Frustrating spins 1/2 on a tube of 3 stacked triangles

All 9 sites have spin s = 1/2. H = Σ J Sᵢ·Sⱼ over 15 bonds:
J = 2 on 1–2, 5–6, 7–8
J = 1 on 1–3, 1–4, 3–6, 4–6, 4–7, 6–9, 7–9
J = x on 2–3, 2–5, 4–5, 5–8, 8–9
As x rises from 0, bound the first point x* at which the ground state's total spin changes.

Bounds are rounded outwards (lower ones down, upper ones up), and the intercepts and slopes of the states' lines are rounded up. Percentages come from the printed bounds.

Write H = A + xB. For x ≤ 0, Lieb–Mattis applies to the sublattices {1,6,7} and {2,3,4,5,8,9}, of spins 3×1/2 = 3/2 and 6×1/2 = 3, so S = 3/2. Let E be the lowest energy with S = 3/2, and F that of the other 4 sectors. Certified diagonalization (<0.1 s) gives, at x = 0:
S | multiplets | energy ≥ | slope ⟨B⟩ ≤
1/2 | 42 | −5.046 | 0.610
3/2 | 48 | −5.487 | 0.822
5/2 | 27 | −2.957 | 1.087
7/2 | 8 | −0.170 | 1.203
9/2 | 1 | 3.249 | 1.251

Split B into solvable pieces, with S(…) summing spins:
  S₂·S(3,5) ≥ −(1/2)×(1 + 1) = −1; likewise S₈·S(5,9)
  S₄·S₅ ≥ −(1/2)×(1/2 + 1) = −0.75
So B ≥ −2×1 − 0.75 = −2.75. By Weyl, F ≥ −5.046 − 2.75x while E's state at x = 0 gives E ≤ −5.486 + 0.822x, so x* ≥ 0.44/3.572 ≥ 0.123.

E and F are concave, so they lie above their chords and below their states' lines ⟨A⟩ + x⟨B⟩. The spin holds while one of E's lines is under F's chords, and has changed once one of F's lines is under E's chords. A coarse scan first finds the spin changed at x = 1, so start there.
x = 1: E ≥ −4.995 with line −4.983 − 0.01x, and F ≥ −5.682 (S = 1/2) with line −4.371 − 1.31x.
  −5.486 + 0.822x minus F's chord is −0.44 at 0 and 1.018 at 1, so x* ≥ 1×0.44/1.458 ≥ 0.30.
  −4.371 − 1.31x minus E's chord is 1.116 at 0 and −0.686 at 1, so x* ≤ 1×1.116/1.802 ≤ 0.62.
x = 0.5: E ≥ −5.139 with line −5.406 + 0.536x, and F ≥ −5.096 (S = 1/2) with line −4.585 − 1.021x.
  [0, 0.5] is safe: at worst, at 0.5, −5.138 < −5.096.
  −5.406 + 0.536x minus F's chord is −0.042 at 0.5 and 0.812 at 1, so x* ≥ 0.5 + 0.5×0.042/0.854 ≥ 0.5245.
  −4.585 − 1.021x minus E's chord is 0.0435 at 0.5 and −0.611 at 1, so x* ≤ 0.5 + 0.5×0.0435/0.6545 ≤ 0.5333.
x = 0.54: E ≥ −5.1181 with line −5.3897 + 0.5032x, and F ≥ −5.1374 (S = 1/2) with line −4.5701 − 1.0504x.
  −5.3897 + 0.5032x minus F's chord is −0.0421 at 0.5 and 0.019428 at 0.54, so x* ≥ 0.5 + 0.04×0.0421/0.061528 ≥ 0.5273.
  −4.5701 − 1.0504x minus E's chord is 0.0437 at 0.5 and −0.019216 at 0.54, so x* ≤ 0.5 + 0.04×0.0437/0.062916 ≤ 0.5278.

So 0.5273 ≤ x* ≤ 0.5278. The width is 0.095% of the lower end, and Weyl's bound reached 23% of that end. To first order in x, S = 1/2 would cross at (−5.046 + 5.487)/(0.822 − 0.61) ≈ 2.08. Classical spins start to cant near 0.258. Further diagonalization finds a ground state with S = 1/2 at x = 0.529, 1, 1.5, 2, 3, 5 and 10.